Sum-rule bounds on the polarizability of SnF₂

SnF₂ lies in the yz plane, with z pointing from Sn along the bisector of its two equal bonds. It has Sn–F = 1.96 Å and ∠FSnF = 96°. Ĥ is the Coulomb Hamiltonian of 8 electrons (32 more are frozen) in 8 orbitals: 3b₁² 2a₂² 6b₂² 9a₁² of Hartree–Fock (RHF) in def2-TZVPD (whose core potential replaces a further 28 electrons, not counted in the labels), and the 4 virtual combinations spanning their coupled response to an electric field along x. Its rounded integrals define a finite-basis problem, not the continuum one. Energies are in Eh, with totals counted from E(RHF) = −412.407 Eh. The Fock levels are 3b₁ −0.599, 2a₂ −0.586, 6b₂ −0.579, 9a₁ −0.421, v₁ −0.006, v₂ 0.294, v₃ 0.414 and v₄ 0.692. Percentages are uncertified weights of vectors in excitations i → a of the RHF determinant (only the largest are listed).

ψ is the lowest of 468 ¹A₁ states (in C₂v). An excited state n, at ω above it, has strength s = |⟨n|X|ψ⟩|², where X sums the electrons' coordinates. Bound α_xx = 2Σs/ω in atomic units, from the sums m_k = Σsωᵏ, which are expectation values in ψ, and a sharp floor under ω. Bounds are rounded outwards. Widths are taken from the printed bounds; other table entries, intermediate steps and diagnostics use unrounded values.

X takes ψ into 432 excited ¹B₁ states, as 52% 9a₁ → v₁, 20% 3b₁ → v₂ and 18% 2a₂ → v₃. The lowest (99% 9a₁ → v₁) has ω ≥ Δ = 0.233. Both ψ and Δ come from an untimed diagonalization, and are then verified. The sums are m₀ = 5.41178, m₁ = 2.61229, m₂ = 1.65579 and m₃ = 1.25348. Putting every ω at Δ gives Unsöld's α_xx ≤ 2m₀/Δ = 10.824/0.233 ≈ 46.5. The mean is a₁ = m₁/m₀ = 0.48270, so by convexity α_xx ≥ 10.824/0.48270 ≈ 22.4. With the variance b₁² = m₂/m₀ − a₁² ≈ 0.07296, the worst case is a 2×2 matrix with elements a₁, b₁ and a* that has one level at Δ. That needs a* = 0.233 + 0.07296/(0.48270 − 0.233) ≈ 0.5252, so α_xx ≤ 10.824/(0.48270 − 0.07296/0.5252) ≈ 31.5. From m₃ the true element is a₂ ≈ 0.6677, and 10.824/(0.48270 − 0.07296/0.6677) ≈ 28.9 is a lower bound again. In general the sums through m_2k fix k Lanczos steps, and α_xx = 2m₀/(a₁ − b₁²/(a₂ − b₂²/…)). As the derivatives of 1/ω alternate in sign, this is too low when cut off after a_k (Gauss), and too high when closed by the a* that puts a pole at Δ (Radau):
k | a_k | b_k | a* | α_xx ≥ | ≤ | width/middle
1 | 0.4827 | 0.2701 | 0.5252 | 22.4 | 31.5 | 34%
2 | 0.6677 | 0.2946 | 0.8416 | 28.9 | 30.7 | 6.0%
3 | 1.039 | 0.5613 | 1.826 | 30.24 | 30.56 | 1.1%
4 | 2.203 | 0.7390 | 1.682 | 30.495 | 30.549 | 0.18%
5 | 2.253 | 0.6555 | 0.9856 | 30.533 | 30.545 | 0.039%
6 | 2.824 | 1.282 | 1.128 | 30.5364 | 30.5405 | 0.013%

The 6 steps take 0.5 ms. At k = 2, Gauss puts the rounded strengths 3.583 at 0.290 and 1.829 at 0.861, and Radau 2.634 at 0.233, 2.359 at 0.650 and 0.419 at 1.109. The uncertified spectrum's main lines are 2.61 at 0.234 (99% 9a₁ → v₁), 1.83 at 0.614 (72% 3b₁ → v₂) and 0.345 at 1.013 (59% 6b₂ → v₄). Radau's pole at Δ gives 74% of its bound, and the real level 73% of α_xx. The upper side has 5.0% of the unrounded slack. The oscillator strengths sum to 2m₁ = 5.22, against 8 active electrons.

For comparison, coupled Hartree–Fock with all explicit electrons and all of def2-TZVPD gives α_xx = 35.6 (uncertified). At a frequency ν < 0.233, 2/ω becomes 1/(ω − ν) + 1/(ω + ν). At k = 6, the ν² coefficient of α_xx lies in [428.00, 428.85], and α_xx(ν) in:
ν | k = 1 | k = 2 | k = 6
0.07 | [22.9, 34.1] | [30.5, 33.0] | [32.8319, 32.8415]
0.14 | [24.4, 45.9] | [36.6, 43.8] | [43.419, 43.485]
0.21 | [27.6, 140.5] | [56.6, 129.4] | [124.4, 127.4]

Changing Sn–F from 1.96 Å, with new orbitals:
Sn–F | Δ | m₀ | a₁ | b₁ | α_xx at k = 1 | at k = 6
1.70 Å | 0.220 | 5.643 | 0.4593 | 0.287 | [24.5, 36.1] | [35.3358, 35.3399]
2.30 Å | 0.235 | 4.705 | 0.5008 | 0.258 | [18.7, 25.9] | [24.5706, 24.5724]

So α_xx falls at each step from 1.70 Å to 2.30 Å.